Order of two Bloch levels at k = (0, 1/2) in an oblique lattice with plane group p2

A particle in the infinite continuum has H = −∇² + V, with

V = 0.4 C₁ − 0.3 C₂
C₁ = cos x
C₂ = cos(2x − y)

The coordinates are the phases bᵢ·r of the cell's reciprocal basis, so ∇² = ∂x² + 0.5∂x∂y + 1.25∂y², with energies in units of ħ²b₁²/2m. Reciprocal vectors G = (h, j) have integer entries, and |G|² = h² + 0.5hj + 1.25j².

At Bloch vector k = (0, 1/2), sector A is odd under (x, y) → (−x, −y). Sector B is even under (−x, −y). Bound their lowest levels, E_A and E_B, and Δ = E_B − E_A.

Bounds are rounded outwards (lower ones down, upper ones up). Percentages, and bounds on Δ for this V, come from the printed numbers.

Term by term, V ≥ v = −(0.4×1 + 0.3×1) = −0.7.

Sector A has symmetrized waves of kinetic energy 0.3125, 1.0625, 1.5625, …, of which six are needed.

function | kinetic energy t | mean square
f₁ = sin(y/2) | 0.3125 | 1/2
f₂ = sin(x − y/2) | 1.0625 | 1/2
f₃ = sin(x + y/2) | 1.5625 | 1/2
f₄ = sin(2x − y/2) | 3.8125 | 1/2
f₅ = sin(2x − 3y/2) | 5.3125 | 1/2
f₆ = sin(3x − 3y/2) | 9.5625 | 1/2

C₁f₁ = −(1/2) f₂ + (1/2) f₃
C₂f₁ = (1/2) f₄ − (1/2) f₅
Vf₁ = −0.2 f₂ + 0.2 f₃ − 0.15 f₄ + 0.15 f₅
C₁f₂ = −(1/2) f₁ + (1/2) f₄
C₂f₂ = −(1/2) f₂ + (1/2) f₆
Vf₂ = −0.2 f₁ + 0.15 f₂ + 0.2 f₄ − 0.15 f₆

So f₁ has energy θ = 0.3125, and squared couplings (after normalization) w₂ = 0.2² = 0.04, w₃ = 0.2² = 0.04, w₄ = 0.15² = 0.0225 and w₅ = 0.15² = 0.0225. Orthogonal to f₁ and f₂, H ≥ t + v ≥ 1.5625 − 0.7 = 0.8625. So E = 0.202 is a lower bound if the Schur complement of H − E on f₁ and f₂ is nonnegative. Each other function lowers that by at most the product of its couplings over t + v − E, which leaves 1/2 × [[a, b], [b, c]], with
a = 0.1105 − 0.04/0.6605 − 0.0225/2.9105 − 0.0225/4.4105 ≥ 0.0371
c = 1.0105 − 0.04/2.9105 − 0.0225/8.6605 ≥ 0.9941
|b| = |−0.2 + 0.03/2.9105| ≤ 0.1897
As a > 0 and ac ≥ b², E_A ≥ 0.202. From above, f₁ + u f₂ has energy (0.3125 − 0.4 u + 1.2125 u²)/(1 + u²), and u = 0.21 gives E_A ≤ 0.271.

Sector B starts at t = 0.3125, 1.0625, 1.5625, …, of which six are needed.

function | t | mean square
g₁ = cos(y/2) | 0.3125 | 1/2
g₂ = cos(x − y/2) | 1.0625 | 1/2
g₃ = cos(x + y/2) | 1.5625 | 1/2
g₄ = cos(2x − y/2) | 3.8125 | 1/2
g₅ = cos(2x − 3y/2) | 5.3125 | 1/2
g₆ = cos(3x − 3y/2) | 9.5625 | 1/2

C₁g₁ = (1/2) g₂ + (1/2) g₃
C₂g₁ = (1/2) g₄ + (1/2) g₅
Vg₁ = 0.2 g₂ + 0.2 g₃ − 0.15 g₄ − 0.15 g₅
C₁g₂ = (1/2) g₁ + (1/2) g₄
C₂g₂ = (1/2) g₂ + (1/2) g₆
Vg₂ = 0.2 g₁ − 0.15 g₂ + 0.2 g₄ − 0.15 g₆

Here θ = 0.3125, and w₂ = 0.2² = 0.04, w₃ = 0.2² = 0.04, w₄ = 0.15² = 0.0225 and w₅ = 0.15² = 0.0225. Keeping g₁ and g₂, with E = 0.179 below 1.5625 − 0.7:
a = 0.1335 − 0.04/0.6835 − 0.0225/2.9335 − 0.0225/4.4335 ≥ 0.0622
c = 0.7335 − 0.04/2.9335 − 0.0225/8.6835 ≥ 0.7172
|b| = |0.2 + 0.03/2.9335| ≤ 0.2103
As a > 0 and ac ≥ b², E_B ≥ 0.179. From above, g₁ + u g₂ has energy (0.3125 + 0.4 u + 0.9125 u²)/(1 + u²), and u = −0.3 gives E_B ≤ 0.252.

So far −0.092 ≤ Δ ≤ 0.05, which leaves the order open. Now let P project on a sector's n functions of least kinetic energy, listed above or not. Ritz's upper bound ignores the rest. Schur's lower bound keeps the couplings to them, but lowers V to −0.7 among them. Aronszajn's lowers W = V + 0.7 ≥ 0 to WP(PWP)⁻¹PW, and also bounds the second level, which Temple's inequality needs.

sector | n | Ritz (upper) | Schur | Aronszajn | Temple | (upper − best lower)/splitting | time
A | 1 | 0.32 | 0.09 | 0.13 | −0.34 | 782% | 4 ms
A | 3 | 0.2411 | 0.2316 | 0.2319 | 0.2053 | 38% | 4 ms
A | 7 | 0.2378 | 0.2323 | 0.2325 | 0.2133 | 22% | 4 ms
A | 17 | 0.2330431 | 0.2330406 | 0.2330406 | 0.2330039 | 0.010% | 4 ms
A | 38 | 0.23304077 | 0.23304074 | 0.23304074 | 0.23304038 | 0.00012% | 6 ms
B | 1 | 0.32 | 0.09 | 0.13 | −0.34 | 782% | 3 ms
B | 3 | 0.225 | 0.205 | 0.206 | 0.138 | 78% | 3 ms
B | 7 | 0.2134 | 0.2080 | 0.2082 | 0.1806 | 21% | 4 ms
B | 17 | 0.2087487 | 0.2087413 | 0.2087414 | 0.2085996 | 0.030% | 4 ms
B | 38 | 0.20874165 | 0.20874162 | 0.20874162 | 0.20874072 | 0.00012% | 6 ms

Hence −0.02429915 ≤ Δ ≤ −0.02429909, and B is lower. Among all the levels at this k (uncertified), E_A is band 2 and E_B is band 1.

First-order perturbation theory gives Δ = 0, missing the splitting. Second order gives 0.3125 − 0.04/0.75 − 0.04/1.25 − 0.0225/3.5 − 0.0225/5 ≈ 0.2162 for A, which is provably too low, by about 69% of |Δ|. For B it gives 0.3125 − 0.04/0.75 − 0.04/1.25 − 0.0225/3.5 − 0.0225/5 ≈ 0.2162, which is provably too high, by about 31% of |Δ|.

With λV in place of V, second order predicts Δ ≈ 0 at every λ.

λ | certified Δ
−1 | [0.0242, 0.0243]
0.25 | [−0.000469, −0.000468]
0.5 | [−0.00359, −0.00358]
1 | [−0.0243, −0.0242]
2 | [−0.121, −0.120]
4 | [−0.393, −0.392]